Gap at charge neutrality of a Dirac cone in a rectangular superlattice with plane group p2mm

In the infinite plane, H = σ·p + U + mσz with p = −i∇ and

U = 0.5 C₁
m = 0.2 + C₂
C₁ = cos y
C₂ = cos x cos y

The coordinates are the phases of the reciprocal basis vectors b₁ and b₂, the second anticlockwise of the first, and energies are in units of ħ|b₁| times the cone's velocity. Reciprocal vectors G = (h, j) have integer entries, and |G|² = h² + 2j². Number the bands in order as …, −1, 1, …, continuing from the bare cones. Bound Δ = min E₁(k) − max E₋₁(k).

Bounds, including those on ‖W‖ and |k| below, are rounded outwards (lower ones down, upper ones up). Percentages and bounds on Δ come from the printed numbers.

Term-by-term estimates bound the two entries of W = U + mσz: −1.3 ≤ 0.2 + 0.5 C₁ + C₂ ≤ 1.7 and −1.7 ≤ −0.2 + 0.5 C₁ − C₂ ≤ 1.3. So ‖W‖ ≤ 1.7.

H has no lowest level, so a truncated matrix A gives no bound by itself. In the window |E| < 0.64, and for |k| ≤ 0.867, an omitted wave keeps a margin d = |G| − 0.867 − 1.7 − 0.64. If every d is positive, the omitted block of H − E has an inverse between ±1/d, even while W is being switched on. So by the Schur complement, with N states kept, bands −1 and 1 lie between levels N/2 and N/2 + 1 of A − R and the same levels of A + R, where R = Σ W|p⟩⟨p|W/d over the omitted states. A bound counts only if it falls inside the window. Where a coarse search puts the edges:

states | least d | E₋₁ at Γ, in A | certified | E₁ at Γ, in A | certified
22 | (√6 − 0.867) − 2.34 ≈ −0.76 | −0.1445 | no bound | 0.1445 | no bound
46 | (√11 − 0.867) − 2.34 ≈ 0.11 | −0.1453 | [−0.164, −0.126] | 0.1453 | [0.126, 0.164]
94 | (√22 − 0.867) − 2.34 ≈ 1.48 | −0.14578 | [−0.14584, −0.14573] | 0.14578 | [0.14573, 0.14584]

In A, E₋₁ is too high with 22 or 46 states, and E₁ is too low with 22 or 46 states. The lattice's symmetries, with the spin turned to match and time reversed for each reflection, leave 1/4 of the zone, a quadrilateral with corners Γ = (0, 0), X = (1/2, 0), Y = (0, 1/2) and S = (1/2, 1/2).

k | bare cones | E₋₁ | E₁
Γ | 0, 0 | [−0.146, −0.145] | [0.145, 0.146]
X | −0.50, 0.50 | [−0.362, −0.361] | [0.361, 0.362]
Y | −0.71, 0.71 | [−0.552, −0.550] | [0.550, 0.552]
S | −0.87, 0.87 | [−0.492, −0.490] | [0.490, 0.492]

A is affine in k. On a triangle, the top Ritz value of A + R in the centre's states up to band −1 is convex, and so greatest at a corner. Six triangles give E₋₁ ≤ −0.077:

corners | top Ritz value there
Γ, (0, 1/4), (1/4, 1/4) | −0.077, −0.322, −0.355
Γ, (1/4, 0), (1/4, 1/4) | −0.091, −0.213, −0.338
(0, 1/4), Y, (1/4, 1/4) | −0.333, −0.539, −0.343
(1/4, 0), X, (1/4, 1/4) | −0.231, −0.340, −0.311
(1/4, 1/4), Y, S | −0.363, −0.514, −0.445
(1/4, 1/4), X, S | −0.360, −0.276, −0.448

For E₁, add to A − R a large multiple of the projector on the centre's states up to band −1. By its rank, the least eigenvalue is still at most the level that bounds E₁. That is concave, and so least at a corner. Six triangles give E₁ ≥ 0.077:

corners | least eigenvalue there
Γ, (0, 1/4), (1/4, 1/4) | 0.077, 0.322, 0.354
Γ, (1/4, 0), (1/4, 1/4) | 0.091, 0.213, 0.338
(0, 1/4), Y, (1/4, 1/4) | 0.333, 0.538, 0.343
(1/4, 0), X, (1/4, 1/4) | 0.231, 0.339, 0.311
(1/4, 1/4), Y, S | 0.363, 0.513, 0.445
(1/4, 1/4), X, S | 0.360, 0.275, 0.447

Conversely, E₋₁ ≥ −0.14584 at Γ and E₁ ≤ 0.14584 there too, so Δ ≤ 0.29168. The slack is the distance to that, as a share of its size. Now bisect the worst cell repeatedly, each half keeping its parent's bound if that is better.

triangles | max E₋₁ ≤ | min E₁ ≥ | Δ ≥ | slack | time
6 + 6 | −0.077 | 0.077 | 0.154 | 47% | 0.2 s
24 + 24 | −0.14538 | 0.14538 | 0.29076 | 0.32% | 0.8 s

So 0.29076 ≤ Δ ≤ 0.29168. Discarding the cells whose bounds rule them out puts the maximum within 0.023 of Γ and the minimum within 0.023 of Γ, up to symmetry.